Onsager's bound for 24 fermions with three internal states around a charge 24

In atomic units and in the continuum, 24 fermions of unit mass, each with three internal states, around a fixed charge 24 have H = Σ (pᵢ²/2 − 24/rᵢ) + Σ 1/rᵢⱼ, with 276 pairs. Bound the lowest energy E.

Final and intermediate bounds are rounded outwards (lower ones down, upper ones up), with their coefficients rounded in the safe direction. Gaps and percentages come from the printed numbers.

1. Bare shells. The repulsion is positive and can be dropped. The levels −288/n², with 3n² places each, fill as 3, 12, 9, so E ≥ −288·(3 + 12/4 + 9/9) = −2016.

2. Screened shells. Let v = δ/(e^(δr) − 1). Lowering the centrifugal 1/r² to v² + δv makes −24v solvable (Eckart), with levels −(24/n − nδ/2)²/2 for all ℓ < n. Once n²δ ≥ 48 a level counts as 0, which is higher. Their filled sum is at least
S = −(3/2)(24 − δ/2)² − 6(12 − δ)² = −1728 + 180δ − 51δ²/8, if δ ≥ 16/3, which unbinds n = 3 and leaves 9 of the 24 at zero energy.
A cloud with potential Q(1/r − v) turns p²/2 − 24/r into Q/24 of the screened operator plus 1 − Q/24 of the bare one, and each is filled separately.

3. One kernel for everything. The kernel w = 1/r − v has a positive Fourier transform (Mathieu's inequality), and w(0) = δ/2. So the w-energy of 24 unit charges and a central −Q, self-energies included, isn't negative: Σ 1/rᵢⱼ ≥ QΣ w(rᵢ) − (24 + Q²)δ/4. Here and below, the rows show the best Q from a scan of integers, and a few others.
Q = 12: E ≥ (1/2)S − (1/2)·2016 − (24/4 + 144/4)δ ≥ −1872 + 48δ − 3.188δ², at least −1692 for δ = 7.5.
Q = 16: E ≥ (2/3)S − (1/3)·2016 − (24/4 + 256/4)δ ≥ −1824 + 50δ − 4.25δ², at least −1677 for δ = 5.9.
Q = 24: E ≥ S − (24/4 + 576/4)δ ≥ −1728 + 30δ − 6.375δ², at least −1752 for δ = 5.4.

4. Onsager's inequality. The kernel (1 − e^(−μr))/r < 1/r is positive definite, and completing its square about a potential u(r)/r with u(0) = 0 gives Σ 1/rᵢⱼ ≥ Σ u(rᵢ)/rᵢ − ½∫(u′² + u″²/μ²)dr − 12μ. For u = Q(1 − rv) the integral term is Q²(δ + δ³/(5μ²))(15 − π²)/36, and (15 − π²)/36 < 1/7. The best μ/δ is near (Q²/210)^(1/3).
Q = 12, μ = 0.88δ: E ≥ (1/2)S − (1/2)·2016 − (144/7 + 144/(35·0.88²) + 24·0.88/2)δ ≥ −1872 + 53.55δ − 3.188δ², at least −1648 for δ = 8.4.
Q = 18, μ = 1.2δ: E ≥ (3/4)S − (1/4)·2016 − (324/7 + 324/(35·1.2²) + 24·1.2/2)δ ≥ −1800 + 67.88δ − 4.782δ², at least −1560 for δ = 7.1.
Q = 24, μ = 1.4δ: E ≥ S − (576/7 + 576/(35·1.4²) + 24·1.4/2)δ ≥ −1728 + 72.51δ − 6.375δ², at least −1522 for δ = 5.7.

5. A trial state. For this bound, take the filling 1s³ 2p⁹ 2s³ 3d⁹, which needn't be the atom's own. Average over determinants and drop exchange. By Newton's theorem each pair repels by at most ⟨1/r⟩ of its later member, so each subshell sees a point charge Z* and can be hydrogenic. Within a nodeless one there is a further factor 1 − C(4n, 2n)/16ⁿ, at most 5/8 for 1s, 0.73 for 2p and 0.78 for 3d. Some combination of hydrogenic 1s and 2s is orthogonal to the 1s already chosen, and serves as 2s with energy at most −Z*²/8.
1s³: Z* = 24 − 5/8 = 23.375, energy −3·23.375²/2 ≤ −819
2p⁹: Z* = 24 − 3 − 4·0.73 = 18.08, energy −9·18.08²/8 ≤ −367
2s³: Z* = 24 − 12 − 1 = 11, energy −3·11²/8 ≤ −45
3d⁹: Z* = 24 − 15 − 4·0.78 = 5.88, energy −9·5.88²/18 ≤ −17
The sum gives E ≤ −1248.

Result: −1522 ≤ E ≤ −1248. Relative to the trial state's total binding, 1248, the gaps are 61.5% (no repulsion), 34.4% (Onsager, one kernel) and 22.0% (Onsager). Screening with Q = 24 closes 64.3% of the first gap.

Uncertified slack: at Q = 24 and δ = 5.7 the true one-particle levels are 1s³ −223.7, 2s³ −19.8, 2p⁹ −17.4, with 9 left near zero. They sum to about −887, against S ≈ −909, so step 2 loses 22. A numerical mean field with exchange gives −1314, which is 66 below the trial bound. That leaves 186 of the gap 274 to Onsager's step and that estimate's own error.

Second case. 24 fermions of unit mass, each with three internal states, around a fixed charge 27 have H = Σ (pᵢ²/2 − 27/rᵢ) + Σ 1/rᵢⱼ, with 276 pairs.

1. Bare shells. The levels −729/(2n²), with 3n² places each, fill as 3, 12, 9, so E ≥ −(729/2)·(3 + 12/4 + 9/9) = −5103/2 ≥ −2552.

2. Screened shells. Their filled sum is at least
S = −(3/2)(27 − δ/2)² − 6(27/2 − δ)² − (9/2)(9 − 3δ/2)² = −5103/2 + 324δ − 33δ²/2.

3. Onsager's inequality. The kernel (1 − e^(−μr))/r < 1/r is positive definite, and completing its square about a potential u(r)/r with u(0) = 0 gives Σ 1/rᵢⱼ ≥ Σ u(rᵢ)/rᵢ − ½∫(u′² + u″²/μ²)dr − 12μ. The best μ/δ is near (Q²/210)^(1/3).
Q = 12, μ = 0.88δ: E ≥ (4/9)S − (5/9)·2552 − (144/7 + 144/(35·0.88²) + 24·0.88/2)δ ≥ −2552 + 107.5δ − 7.334δ², at least −2159 for δ = 7.3.
Q = 18, μ = 1.2δ: E ≥ (2/3)S − (1/3)·2552 − (324/7 + 324/(35·1.2²) + 24·1.2/2)δ ≥ −2552 + 148.8δ − 11δ², at least −2049 for δ = 6.8.
Q = 24, μ = 1.4δ: E ≥ (8/9)S − (1/9)·2552 − (576/7 + 576/(35·1.4²) + 24·1.4/2)δ ≥ −2552 + 180.5δ − 14.67δ², at least −1997 for δ = 6.2.
Q = 27, μ = 1.5δ: E ≥ S − (729/7 + 729/(35·1.5²) + 24·1.5/2)δ ≥ −2552 + 192.6δ − 16.5δ², at least −1990 for δ = 5.8.

4. A trial state.
1s³: Z* = 27 − 5/8 = 26.375, energy −3·26.375²/2 ≤ −1043
2p⁹: Z* = 27 − 3 − 4·0.73 = 21.08, energy −9·21.08²/8 ≤ −499
2s³: Z* = 27 − 12 − 1 = 14, energy −3·14²/8 ≤ −73
3d⁹: Z* = 27 − 15 − 4·0.78 = 8.88, energy −9·8.88²/18 ≤ −39
The sum gives E ≤ −1654.

Result: −1990 ≤ E ≤ −1654. Relative to the trial state's total binding, 1654, the gaps are 54.3% (no repulsion) and 20.3% (Onsager). Screening with Q = 27 closes 62.6% of the first gap.

Uncertified slack: at Q = 27 and δ = 5.8 the true one-particle levels are 1s³ −290.4, 2s³ −29.6, 2p⁹ −27.1, 3s³ −0.045, with 6 left near zero. They sum to about −1204, against S ≈ −1227, so step 2 loses 23. A numerical mean field with exchange gives −1740, which is 86 below the trial bound. That leaves 227 of the gap 336 to Onsager's step and that estimate's own error.